A donor in a parabolic well

The confinement has ω_z = 0.1. In effective atomic units and without spin, H = ½p² + 0.005z² − 1/r. Enclose E, the lowest level with L_z = m = 1 and even parity under z → −z, in the 3D continuum.

Bounds, including intermediate ones, are rounded outwards (lower ones down, upper ones up). Gaps and percentages come from the printed numbers.

Expanded, H = H₀ − 1/r with H₀ = ½p² + 0.005z². Its spectrum in the sector starts at E₀ = 0.5·0.1 = 0.05.

Dropping the harmonic terms leaves the Coulomb level n = 2, so E ≥ −1/8. Giving 0.48p² to the attraction puts its level n = 2 at −0.125/0.96. Then H₀ − 0.48p² starts at 0.05·√0.04 ≥ 0.0100. Together, E ≥ −0.1203. From above, the trial function r e^(−λr) with nℓ = 2p has ⟨H⟩ = 0.5λ² − 0.5λ + 0.0075/λ², and λ = 0.58 gives E ≤ −0.0995.

To prove E ≥ ε, show that H − ε has no negative eigenvalue. For a share t of the kinetic energy, write H − ε = [t(p² + λ²)/2 − 1/r] + W. The bracket is diagonal in the Sturmians, which are Coulomb functions with the common exponent λ and ⟨1/r⟩ = 1. Its entries are tλn − 1, with n = radial nodes + ℓ + 1, so only the first few are negative. If W ≥ 0, then W ≥ WP(PWP)⁻¹PW for any projector P (Aronszajn), and with P on a few Sturmians that leaves a finite matrix. For one function φ, with w = ⟨s, Wφ⟩ on each Sturmian s, the determinant changes sign, so that one negative eigenvalue is lifted, if ⟨φ, Wφ⟩ + Σw²/(tλn − 1) < 0. Sturmians left out of a table have w = 0.

Take t = 0.73, λ = 0.6 and ε = −0.1081. Then H₀ − 0.365p² starts at 0.05·√0.27 ≥ 0.025980. That is at least ε + tλ²/2 = 0.0233, so W ≥ 0. For the single Sturmian φ with nℓ = 2p,
  Wφ = [0.324/r − 0.0719 + 0.005z²]φ.
The table has each operator's element between s and φ at λ = 1. By scaling, w is their sum with the weights −0.0719/0.6 ≈ −0.119833 and 0.005/0.6³ ≈ 0.0231481, plus 0.324 for s = φ.
s (nℓ) | overlap | z² | w | tλn − 1 | w²/(tλn − 1)
2p | 2 | 3 | 0.15378 | −0.124 | −0.19071
3p | −1 | −9/2 | 0.015667 | 0.314 | 7.82e-4
4p | 0 | 9√10/10 | 0.065881 | 0.752 | 0.0057717
4f | 0 | 8√15/5 | 0.14344 | 0.752 | 0.027360
5p | 0 | −3√5/10 | −0.015528 | 1.19 | 2.03e-4
5f | 0 | −2√30/5 | −0.050715 | 1.19 | 0.0021614
The last column and ⟨φ, Wφ⟩ = 0.15378 add up to −6.5e-4 < 0. That lifts the bracket's only negative entry, so E ≥ −0.1081.

A mixture φ = Σ c·s does better, at t = 0.93, λ = 0.5 and ε = −0.106. Then H₀ − 0.465p² starts at 0.05·√0.07 ≥ 0.013228. That covers ε + tλ²/2 = 0.01025. With ⟨X⟩ for ⟨s, Xφ⟩ at λ = 0.5,
  w = ⟨s, Wφ⟩ = 0.035·n·c − 0.019⟨1⟩ + 0.005⟨z²⟩.
s (nℓ) | c | ⟨1⟩ | ⟨z²⟩ | w | tλn − 1 | w²/(tλn − 1)
2p | 5 | 18.00 | 84.00 | 0.4280 | −0.07 | −2.617
3p | 1 | −4.000 | −84.00 | −0.2390 | 0.395 | 0.1446
4p | 0 | −3.162 | 0 | 0.06008 | 0.86 | 0.0042
4f | 0 | 0 | 123.94 | 0.6197 | 0.86 | 0.4465
5p | 0 | 0 | 37.57 | 0.1879 | 1.325 | 0.02665
5f | 0 | 0 | 35.05 | 0.1753 | 1.325 | 0.02319
6p | 0 | 0 | −14.20 | −0.07100 | 1.79 | 0.0028
6f | 0 | 0 | −37.18 | −0.1859 | 1.79 | 0.01931
Here Σ cw = 1.901 and the last column sums to −1.950. Their total is negative, so E ≥ −0.106.

Now P takes all Sturmians with n ≤ N. The upper bound is Rayleigh–Ritz's in the same shells, with its own λ, and both are checked in interval arithmetic.
N | functions | λ | t | lower | upper | gap/binding | seconds, given λ
2 | 1 | 0.6 | 0.73 | −0.1080 | −0.0991 | 0.058 | 0.02
3 | 2 | 0.5 | 0.94 | −0.1055 | −0.1003 | 0.034 | 0.01
4 | 4 | 0.65 | 0.63 | −0.10463 | −0.10391 | 0.0047 | 0.01
6 | 9 | 0.5 | 0.93 | −0.104347 | −0.104255 | 6.0e-4 | 0.01
8 | 16 | 0.8 | 0.44 | −0.1042924 | −0.1042839 | 5.5e-5 | 0.02
11 | 30 | 0.8 | 0.44 | −0.10428814 | −0.10428749 | 4.2e-6 | 0.02
15 | 56 | 0.8 | 0.44 | −0.1042877541 | −0.1042877454 | 5.6e-8 | 0.02
The binding energy obeys 0.1542877454 ≤ E₀ − E ≤ 0.1542877541, and relative gaps use its lower end. The earlier lower bounds fall short of the best upper one by 13% (free atom), 10% (shared kinetic energy), 2.5% (one-function projection) and 1.1% (mixture).

Perturbation theory from −1/8 adds 0.03 at first order, and −0.01056 (ℓ = 1) and −0.01664 (ℓ = 3) at second order. Its total, −0.1222, is below the best lower bound by 12% of the binding energy.

Keeping only the lowest angular momenta, at N = 8 and the same λ, with t searched afresh:
max ℓ | its weight in ψ at N = 15 (uncertified) | lower | upper
1 | 0.9828 | −0.1078 | −0.1005
3 | 0.0165 | −0.10451 | −0.10404
5 | 6.7e-4 | −0.104308 | −0.104267

The best Ritz function's moments (uncertified), with the first trial's in brackets, are ⟨1/r⟩ ≈ 0.274 (0.290), ⟨x² + y²⟩ ≈ 20.7 (17.8) and ⟨z²⟩ ≈ 3.28 (4.46).

Other levels, bounded the same way:
sector | level | lower | upper | level − E ≥ | ≤
m = 0, even in z | 1 | −0.49516 | −0.49515 | −0.39088 | −0.39086
m = 0, odd in z | 1 | −0.06735 | −0.06734 | 0.03693 | 0.03695
m = 1, odd in z | 1 | 0.04057 | 0.04058 | 0.14485 | 0.14487

Varying a factor on the confining frequencies:
factor | E₀ | binding at least | at most
0.3 | 0.015 | 0.13747 | 0.13748
0.7 | 0.035 | 0.14844 | 0.14846
1 | 0.05 | 0.15428 | 0.15429
1.4 | 0.07 | 0.16024 | 0.16026